Exactly solvable pieces for the mixed-spin (5/2, 1/2) Heisenberg model on the triangle-decorated triangular lattice, J = (1/2, 1)

Spins 5/2 (A sites) and 1/2 (B sites) sit on the infinite triangular lattice with an extra site joined to both ends of every bond. Its 2D cell has four sites (A, B1 to B3), and A(1,0) is A shifted by (1,0) cells. Each cell's nine bonds form two symmetry classes:
class 1, J₁ = 1/2: A–A(1,0), A–A(0,1), A–A(1,−1) (original bonds, making a connected net)
class 2, J₂ = 1: A–B1, A–B1(1,−1), A–B2, A–B2(0,1), A–B3, A–B3(−1,0) (making a connected net)
H = Σ J Sᵢ·Sⱼ counts each bond once, with ħ = 1. Bound the ground-state energy per site, e.

Decimal bounds are rounded outwards (lower ones down, upper ones up). Gaps and percentages come from the printed numbers.

Let cₖ be the mean of ⟨S·S⟩ over class k. The classes have 3/4 and 3/2 bonds per site, so e = (3/8)c₁ + (3/2)c₂. An operator inequality on a small piece, averaged over its symmetry copies, constrains c₁ and c₂ in any state. Minimizing e under such constraints gives a lower bound. A piece's sites are numbered as listed, and a sum of spins shares its letter with its quantum number.

Single bonds allow −35/4 ≤ c₁ ≤ 25/4 for spins 5/2 and 5/2 and −7/4 ≤ c₂ ≤ 5/4 for spins 1/2 and 5/2, so e ≥ −189/32, with the optimum c = (−35/4, −7/4).

Stars.
(a) On the two-arm star {B1, A, A(−1,1)}, K = S₂+S₃ and T = S₁+K give S₁·K = (1/2)T(T+1) − (1/2)K(K+1) − 3/8, with minimum −3 at (K, T) = (5, 9/2) (next −5/2 at (4, 7/2), then −2 at (3, 5/2)). Its two bonds of class 2 give 2c₂ ≥ −3, which the last optimum's −7/2 violates.
(b) On the twelve-arm star {A, B1, B2, B3, B2(0,1), B3(−1,0), B1(1,−1), A(1,0), A(−1,0), A(0,1), A(0,−1), A(1,−1), A(−1,1)}, K = S₂+…+S₁₃ and T = S₁+K give S₁·K = (1/2)T(T+1) − (1/2)K(K+1) − 35/8, with minimum −95/2 at (K, T) = (18, 31/2) (next −45 at (17, 29/2), then −85/2 at (16, 27/2)). Its six class-1 and six class-2 bonds give 6c₁ + 6c₂ ≥ −95/2, which the last optimum's −63 violates.
By (a) and (b), e = (9/16)(2c₂) + (1/16)(6c₁ + 6c₂) ≥ −27/16 − 95/32 = −149/32, now at c = (−77/12, −3/2).

Simplices.
(c) On the triangle {A, A(1,0), A(0,1)}, T = S₁+S₂+S₃ gives S₁·S₂ + S₁·S₃ + S₂·S₃ = (1/2)T(T+1) − 105/8, with minimum −51/4 at T = 1/2 (next −45/4 at 3/2, then −35/4 at 5/2). Its three bonds of class 1 give 3c₁ ≥ −51/4, which the last optimum's −77/4 violates.
By (a) and (c), e = (3/4)(2c₂) + (1/8)(3c₁) ≥ −9/4 − 51/32 = −123/32, now at c = (−17/4, −3/2).

Complete multipartite pieces gain nothing, as c = (−17/4, −3/2) still satisfies all 3 inequalities kept for these pieces, which aren't listed here.

Pieces with weighted inner bonds.
(d) On the triangle {B1, A, A(−1,1)}, K = S₂+S₃ and T = S₁+K give 6S₁·K + S₂·S₃ = 3T(T+1) − (5/2)K(K+1) − 11, with minimum −59/4 at (K, T) = (2, 3/2) and (3, 5/2) (next −55/4 at (1, 1/2) and (4, 7/2), then −47/4 at (5, 9/2)). Its bonds 2–3 (class 1) and 1–2, 1–3 (class 2), counted with their weights, give c₁ + 12c₂ ≥ −59/4, which the last optimum's −89/4 violates.
(e) On the three-triangle windmill {A, A(1,0), A(0,1), A(−1,0), A(−1,1), A(0,−1), A(1,−1)}, K = S₂+S₃, L = S₄+S₅, M = S₆+S₇, N = K+L+M and T = S₁+N give 6S₁·N + 5S₆·S₇ + 5S₄·S₅ + 5S₂·S₃ = 3T(T+1) − 3N(N+1) + (5/2)M(M+1) + (5/2)L(L+1) + (5/2)K(K+1) − 315/2, with minimum −765/4 at (K, L, M, N, T) = (2, 2, 2, 6, 7/2), (2, 2, 3, 7, 9/2), (2, 3, 3, 8, 11/2) and (3, 3, 3, 9, 13/2) (next −745/4), up to swapping like groups of sites. Its nine bonds of class 1, counted with their weights, give 51c₁ ≥ −765/4, which the last optimum's −867/4 violates.
By (d) and (e), e = (1/8)(c₁ + 12c₂) + (1/204)(51c₁) ≥ −59/32 − 15/16 = −89/32, now at c = (−15/4, −11/12).

Trial states give upper bounds.
Point the spins in a plane, with A at 0°, B1 at 120°, B2 at 120°, B3 at 120°, and turn them by 240° and 120° per cell along the two axes. Then c₁ = (25/4)cos 120° and c₂ = (5/4)cos 120°, so e ≤ −135/64 < −2.1093.
Put B3 down and A, B1 and B2 up, reversing with each step along the second axis. Then 2 of 3 and 4 of 6 bonds are antiparallel, so c = (−25/12, −5/12) and e ≤ −45/32 = −1.40625.
On each antiparallel bond of class 2, with i up and j down, now apply exp(−2iθ SˣᵢSʸⱼ), and write s = sin θ, u = cos θ. These gates commute, and a partner of spin S shortens a site's mean spin by u^(2S). Summing 2S over a site's partners gives m = 4 (A), 5 (B1, B2) and 10 (B3). With g = uᵐ⁻¹, a gated bond's ⟨S·S⟩ is multiplied by gᵢgⱼ + s(gᵢ + gⱼ), and any other's by u^(2S) for each partner that its ends don't share:
  c₁ = (25/12)u⁶ − (25/6)u⁸
  c₂ = −(5/12)u⁷ + (5/12)u⁹ − (5/12)u¹² − (5/6)su³ − (5/12)su⁴ − (5/12)su⁹
At s = 0.16, c ≈ (−1.82871, −0.61723) and e ≤ −1.6116.

Each row keeps the pieces above it, except in the last column. Gaps run from the exact fractions above to the −135/64 of the coplanar state, relative to its magnitude.
pieces added | inequalities kept for these pieces (the strongest for each left side) | e ≥ | gap | e ≥ from these and single bonds
single bonds | 4 | −5.9063 | 180% | −5.9063
stars | 7 | −4.6563 | 121% | −4.6563
simplices | 2 | −3.8438 | 82% | −4.2188
complete multipartite pieces | 3 | −3.8438 | 82% | −5.3438
pieces with weighted inner bonds | 99 | −2.7813 | 32% | −2.7813
The last column also rests on:
  2c₁ + 2c₂ ≥ −18, from equal weights on the square {B3, A(0,1), A, A(1,0)} (opposite corners first)
  for simplices, e = (3/2)c₂ + (1/8)(3c₁) ≥ −21/8 − 51/32 = −135/32
  for complete multipartite pieces, e = (9/8)c₂ + (3/16)(2c₁ + 2c₂) ≥ −63/32 − 27/8 = −171/32
Of the inequalities kept in all rows together, 105 aren't printed above, as no bound in the table needs them.

So −2.7813 ≤ e ≤ −2.1093. The coplanar state, with c = (−25/8, −5/8), leaves slack 33/8 in (d) and 255/8 in (e). Multiplied by 1/8 and 1/204, that is 77% and 23% of the gap of 43/64. With e ≤ −135/64, single bonds and the lettered inequalities force −3.750 ≤ c₁ ≤ −1.062; −1.141 ≤ c₂ ≤ −0.468.

Varying J₁ alone also uses:
  c₁ + 16c₂ ≥ −75/4, from weights 8 (1–2, 1–3) and 1 (2–3) on the triangle {B1, A, A(−1,1)}
  c₁ + 20c₂ ≥ −95/4, from weights 10 (1–2, 1–3) and 1 (2–3) on the triangle {B1, A, A(−1,1)}
The bound is then a broken line:
J₁ | optimal c | e ≥
0 to 1/10 | (25/4, −3/2) | −9/4 + (75/16)J₁
1/10 to 1/8 | (5/4, −5/4) | −15/8 + (15/16)J₁
1/8 to 1/6 | (−11/4, −1) | −3/2 − (33/16)J₁
1/6 to 2 | (−15/4, −11/12) | −11/8 − (45/16)J₁